An exciton in a polarizable monolayer in a magnetic field

The Rytova–Keldysh attraction with screening length r₀ = 0.5 is v = ∫₀^∞ e^(−t) dt/√(r² + 0.25t²). In excitonic units the relative motion in the continuum plane has H = −½∇² + V, with V = −v + 0.0000125r² for equal masses and zero pseudomomentum in a field B = 0.01. Enclose E, the second level with angular momentum m = 0.

Bounds are rounded outwards (lower ones down, upper ones up), and coefficients so as to lower each tangent and raise the parabola. Gaps and percentages come from the printed numbers.

Near 0, v ≈ 2 ln(0.5615/r) + 4r, and far out v ≈ 1/r − 0.25/r³. Since V ≥ −1/r, the Coulomb level with one node, n = 3/2, gives E ≥ −1²/(2·1.5²) = −2/9. V is convex in 1/r, so it lies above its tangent at r = 2.5, −0.0207 − 0.9166/r. Hence E ≥ −0.0207 − 0.9166²/(2·1.5²) ≥ −0.2075. V is concave in r², so it lies below the parabola −0.1658 + 0.0006923r² that touches at r = 9. Its frequency is ω = √0.0013846, so E ≤ −0.1658 + 3ω ≤ −0.0541.

Some values, each from the unrounded v:
r | r·v | V | tangent | parabola
0.1 | 0.379 | −3.79 | −9.19 | −0.166
0.5 | 0.755 | −1.51 | −1.85 | −0.166
1 | 0.881 | −0.881 | −0.937 | −0.165
2 | 0.955 | −0.477 | −0.479 | −0.163
4 | 0.986 | −0.246 | −0.250 | −0.155
5 | 0.991 | −0.198 | −0.204 | −0.148
7 | 0.995 | −0.142 | −0.152 | −0.132
10 | 0.998 | −0.0985 | −0.112 | −0.0966
20 | 0.999 | −0.0450 | −0.0665 | 0.111

Temple's E ≥ ⟨H⟩ − variance/(ρ − ⟨H⟩) needs a floor ρ under all but two levels of m = 0. The tangent at r = 6.4, with n = 5/2, gives −0.0002 − 0.9897²/(2·2.5²) ≥ −0.0786. That is used as ρ.

Lehmann's and Ritz's bounds from (1 + αr)exp(−αr), with a geometric sequence of α chosen afresh in each row. The moments (uncertified) are Ritz's, and the variance is that of the mixture with the highest Temple bound. Gaps are relative to the last ⟨v⟩.
functions | first α | ratio | ⟨r⟩ | ⟨v⟩ | variance | lower | upper | gap/⟨v⟩ | seconds, given the α
2 | 0.39 | 3 | 5.36 | 0.258 | 0.0043 | −0.212 | −0.153 | 0.21 | 0.04
3 | 0.39 | 3 | 5.31 | 0.265 | 0.0010 | −0.168 | −0.153 | 0.053 | 0.02
4 | 0.4 | 3 | 5.19 | 0.271 | 2.5e-4 | −0.1577 | −0.1543 | 0.012 | 0.02
6 | 0.5 | 2 | 4.81 | 0.286 | 8.9e-5 | −0.1563 | −0.1551 | 0.0043 | 0.03
9 | 0.5 | 2 | 4.81 | 0.286 | 4.6e-5 | −0.15565 | −0.15511 | 0.0019 | 0.06
13 | 0.5 | 1.5 | 4.89 | 0.282 | 4.6e-6 | −0.155242 | −0.155199 | 1.5e-4 | 0.1
18 | 0.2 | 1.5 | 4.88 | 0.282 | 6.8e-7 | −0.1552156 | −0.1552079 | 2.7e-5 | 0.1

So −0.1552156 ≤ E ≤ −0.1552079. Half of the variance comes from r < 0.11 with two functions, and from r < 9.0 with 18. Relative to ⟨v⟩, the earlier lower bounds fall short of the best upper one by 24% (Coulomb) and 19% (tangent).

Varying B:
B | tangent | parabola | lower | upper
0.0035 | −0.2075 | −0.055 | −0.15555 | −0.15550
0.007 | −0.2075 | −0.0546 | −0.15542 | −0.15537
0.01 | −0.2075 | −0.0541 | −0.15522 | −0.15520
0.014 | −0.2074 | −0.0531 | −0.15491 | −0.15486
0.028 | −0.2069 | −0.0479 | −0.15291 | −0.15284